The hyperfine ground state of a copper complex with 5 nuclei

A spin 1/2, S₁, has H = Σ A S₁·I (model values, MHz) with 1 × ⁶³Cu (I = 3/2, A = 60), 1 × ¹H (I = 1/2, A = 3), 2 × ¹H (I = 1/2, A = −1) and 1 × ³⁵Cl (I = 3/2, A = −5). Bound the lowest energy E₀.

Bounds are rounded outwards (lower ones down, upper ones up), term by term in the sums for δ. Errors come from the printed bounds.

E₀ is at least the sum of the minima of H's parts, and for spins a ≤ b a dot product lies between −a(b+1) and ab. Nucleus by nucleus, E₀ ≥ −60×(1/2)×(3/2 + 1) − 3×(1/2)×(1/2 + 1) − 2×1×(1/2)×(1/2) − 5×(1/2)×(3/2) = −81.5.

Call the groups' total spins S₂ to S₅. A star of bonds has no sign problem, so by Perron–Frobenius the ground state has each at its largest size, K = 3/2 for S₂, 1/2 for S₃, 2×1/2 = 1 for S₄ and 3/2 for S₅. Lieb–Mattis gives its total spin, S = |3/2 + 1/2 − 1 − 3/2 − 1/2| = 1. The collinear state gives E₀ ≤ −(1/2)×(60×3/2 + 3×1/2 + 1×1 + 5×3/2) = −50, and group by group E₀ ≥ −60×(1/2)×(3/2 + 1) − 3×(1/2)×(1/2 + 1) − 1×(1/2)×1 − 5×(1/2)×(3/2) = −81.5.

Slice the couplings into nested layers, each with one coupling to a sum of spins S(…):
  57 S₁·S₂ ≥ −57×(1/2)×(3/2 + 1) = −71.25
  3 S₁·S(2,3) ≥ −3×(1/2)×(2 + 1) = −4.5
  −S₁·S₄ ≥ −1×(1/2)×1 = −0.5
  −5 S₁·S₅ ≥ −5×(1/2)×(3/2) = −3.75
So E₀ ≥ −80.

The negative couplings give at least −4.25, and the positive ones can be treated better. For spin 1/2 and A > 0 the ground state has every group up and the central spin down, mixed with single flip-flops. Its energy is −ΣAK/2 − δ, where the secular equation reads δ = Σ A²K/(2ΣAK + 2δ − A). Here 2ΣAK = 183 and A²K = 60²×3/2 = 5400, 3²×1/2 = 4.5. The right side falls with δ, so upper and lower bounds alternate, starting from half the largest A:
  δ ≤ 30 gives δ ≥ 5400/183 + 4.5/240 ≥ 29.5 + 0.01 = 29.51
  δ ≥ 29.51 gives δ ≤ 5400/182.02 + 4.5/239.02 ≤ 29.67 + 0.02 = 29.69
So E₀ ≥ −4.25 − (183/4 + 29.69) = −79.69.

From above, couple spins of sizes a and b to c (a ⊗ b → c), step by step. In a coupled state Sᵢ acts as gᵢS(X) (projection theorem), with g = 1 at first. Joining X to Y adds the energy G times the product S(X)·S(Y), where G = Σ A gᵢgⱼ over the bonds between them:
  S₁ with S₂, 1/2 ⊗ 3/2 → 1: product (2 − 0.75 − 3.75)/2 = −1.25, G = 60, energy −75; g scales by (0.75 − 1.25)/2 = −1/4 and 5/4.
  S₃ with S₅, 1/2 ⊗ 3/2 → 1: product (2 − 0.75 − 3.75)/2 = −1.25, G = 0, energy 0; g scales by (0.75 − 1.25)/2 = −1/4 and 5/4.
  S(1,2) with S(3,5), 1 ⊗ 1 → 0: product (0 − 2 − 2)/2 = −2, G = 3×(−1/4)×(−1/4) − 5×(−1/4)×(5/4) = 1.75, energy −3.5.
So E₀ ≤ −75 − 3.5 = −78.5, with S = 1 carried by S₄.

Diagonalizing 34 states certifies −78.735 ≤ E₀ ≤ −78.734 MHz. Measured from the upper end, and relative to the 28.734 that it gains below the collinear state, the errors are 9.6% for nuclei, 9.6% for groups, 4.4% for layers, 3.3% for δ and 0.81% for the coupled state. At total Sᶻ = 1, ⟨Sᶻ⟩ ≈ 0.099 for S₁, −0.440 for S₂, −0.204 for S₃, 0.916 for S₄ and 0.630 for S₅, which add up to it apart from rounding.